Weighted clusters for the SU(3) Heisenberg model on the kagome lattice

SU(3) spins, each with three colours, sit on the infinite kagome lattice (3.6.3.6). Its 2D cell has three sites (A1 to A3), and A2(0,1) is A2 shifted by (0,1) cells. Each cell's six bonds are equivalent, with J = 1: A1–A2, A1–A2(0,1), A1–A3, A1–A3(−1,1), A2–A3, A2–A3(−1,0).
H = Σ J Pᵢⱼ counts each bond once. Pᵢⱼ swaps two sites' colours. Bound the ground-state energy per site, e.

Bounds are rounded outwards (lower ones down, upper ones up), and a tiny safety margin can shift even round values. Unless stated otherwise, gaps and percentages come from the printed numbers.

Let p be the mean of ⟨P⟩ over the bonds. Then e = 2p. The contents of Young diagrams with at most three rows show 4p ≥ −2 on a four-arm star (A1, A2, A3, A2(0,1), A3(−1,1)). Multiplying by 0.5 gives e ≥ −1.0000.

Any state bounds e from above. These repeat a unit along the given cell vectors, perhaps with commuting or disjoint gates on top, so that interval arithmetic can evaluate them on the infinite lattice.
optimized unit | repeated by | e ≤
three unentangled spins | (1,0) (0,1) | 10⁻⁶
two 9-site clusters | (2,−2) (1,2) | −0.7195
two 9-site clusters joined by six 3-site gates | (3,−3) (1,1) | −0.7330

For Anderson's cluster bound, spread one cell's total coupling, 6 for p, over the matching terms in a cluster, to make an operator W. Averaged over its symmetry copies, ⟨W⟩ = 3e in the ground state, so e ≥ λ/3 for its lowest eigenvalue λ. The weights can be tuned, and other terms added with weights that cancel over equivalent places, since neither changes that average. These are five of 33 clusters tried with tuned weights, each the best trade-off of bound and simplicity in its size range, except II, picked as a weaker contrast:
I, A1 with its four neighbours: A1, A2, A3, A2(0,1), A3(−1,1)
II, a hexagon: A1, A3, A2(1,0), A1(1,0), A3(0,1), A2(0,1)
III, a triangle with four of its six neighbours: A1, A2, A3, A1(1,−1), A3(−1,1), A2(1,0), A2(0,1)
IV, A1 with its four neighbours and four further sites: A1, A2, A3, A2(0,1), A3(−1,1), A2(−1,1), A1(−1,1), A2(1,0), A1(1,−1)
V, A1 with its four neighbours and six further sites: A1, A2, A3, A2(0,1), A3(−1,1), A2(−1,1), A1(−1,1), A2(1,0), A1(1,−1), A3(−1,0), A1(0,−1)

The table has certified lower bounds on e, with the number of free weights in brackets. The gap is from a row's best bound to the best trial state's energy, relative to 1.3997, that state's depth below the infinite-temperature energy 2/3.
cluster | sites | bonds | equal weights | tuned weights | added pair terms | added three-site terms | gap | seconds
I | 5 | 6 | −1.3334 | −1.0001 (1) | none free | none free | 19% | <0.1
II | 6 | 6 | −1.5352 | none free | none free | none free | 57% | <0.1
III | 7 | 9 | −1.2821 | −0.9883 (4) | −0.9874 (6) | −0.9856 (12) | 18% | 0.2
IV | 9 | 12 | −1.2406 | −0.9734 (5) | −0.9530 (11) | −0.9446 (29) | 15% | 1
V | 11 | 15 | −1.2678 | −0.9371 (14) | −0.9290 (45) | not run | 14% | 11
On V, tuned weights close 62% of the gap from −1.2678 and added pair terms 1.5%. The 5 sites of I beat the 6 of II by 0.5351.

Number the sites of V from 1 to 11. Each row's terms share its weight evenly.
for | terms | equal weight | mean in a ground state of that W | tuned weight
p | 1–2 | 0.4 | −0.041 | 0.82
p | 1–3 | 0.4 | −0.041 | 0.817
p | 1–4 | 0.4 | −0.900 | 0.455
p | 1–5 | 0.4 | −0.390 | 0.955
p | 2–3 | 0.4 | 0.024 | 0.567
p | 2–10 | 0.4 | −0.897 | 0.319
p | 2–11 | 0.4 | −0.897 | 0.319
p | 3–8 | 0.4 | −0.897 | 0.317
p | 3–9 | 0.4 | −0.897 | 0.317
p | 4–5 | 0.4 | −0.458 | 0.352
p | 5–6 | 0.4 | −0.557 | 0.412
p | 5–7 | 0.4 | −0.557 | 0.412
p | 6–7 | 0.4 | −1.000 | −0.002
p | 8–9 | 0.4 | −1.000 | −0.03
p | 10–11 | 0.4 | −1.000 | −0.03
Equal weights let p be −1.000 on 10–11 but 0.024 on the equivalent 2–3. Tuning gives these two terms the weights −0.030 and 0.57, and both means become −0.469 in a mixture of the tuned W's lowest states. For the Young diagrams [5,4,2], [5,3,3], [4,4,3], [6,3,2], [7,2,2], W's lowest levels are −2.8112, −2.8112, −2.8111, −2.7811, −2.7484, and no other sector goes below the least of them. With these rounded weights, interval Cholesky factorization proves W ≥ −2.8112, so e ≥ −0.9371.

That optimum still tells apart operators that the lattice makes equivalent. Added terms equalize the sets (a), (b) and (c) in turn, each the best of up to four tried, using 15 of the 31 further free weights.
set | added terms | mean just before its turn | weight
(a) | P on 2–7 | 0.255 | 0.042
(a) | P on 3–6 | 0.255 | 0.04
(a) | P on 4–9 | 0.118 | −0.045
(a) | P on 4–10 | 0.120 | −0.045
(a) | P on 5–8 | 0.267 | 0.024
(a) | P on 5–11 | 0.267 | 0.025
(a) | P on 6–11 | 0.358 | 0.007
(a) | P on 7–10 | 0.358 | 0.007
(a) | P on 8–11 | 0.127 | −0.028
(a) | P on 9–10 | 0.127 | −0.027
(b) | P on 2–6 | 0.253 | 0.044
(b) | P on 4–8 | 0.151 | −0.044
(b) | P on 5–10 | 0.273 | 0.027
(b) | P on 9–11 | 0.048 | −0.027
(c) | P on 3–7 | 0.251 | 0.043
(c) | P on 4–11 | −0.030 | −0.044
(c) | P on 5–9 | 0.251 | 0.028
(c) | P on 8–10 | 0.025 | −0.027
The 15 earlier weights are now 0.821, 0.826, 0.409, 0.914, 0.636, 0.343, 0.341, 0.343, 0.343, 0.31, 0.38, 0.38, −0.001, −0.027, −0.018. With this rounding, W ≥ −2.7902, so e ≥ −0.9301, a gain of 0.007. With unrounded weights, the three steps bring 41%, 17% and 42% of the gain. The table's −0.9290 comes from a separate certificate, with all 45 free weights tuned to seven decimals.

The best lower bound is the table's entry for V with added pair terms, whose certificate isn't printed. So −0.9290 ≤ e ≤ −0.7330, which is 0.7330 to 0.9290 below the unentangled state's 0. Diagonalizing 9 sites with periods (1,1) (1,−2) gives an uncertified −0.8654.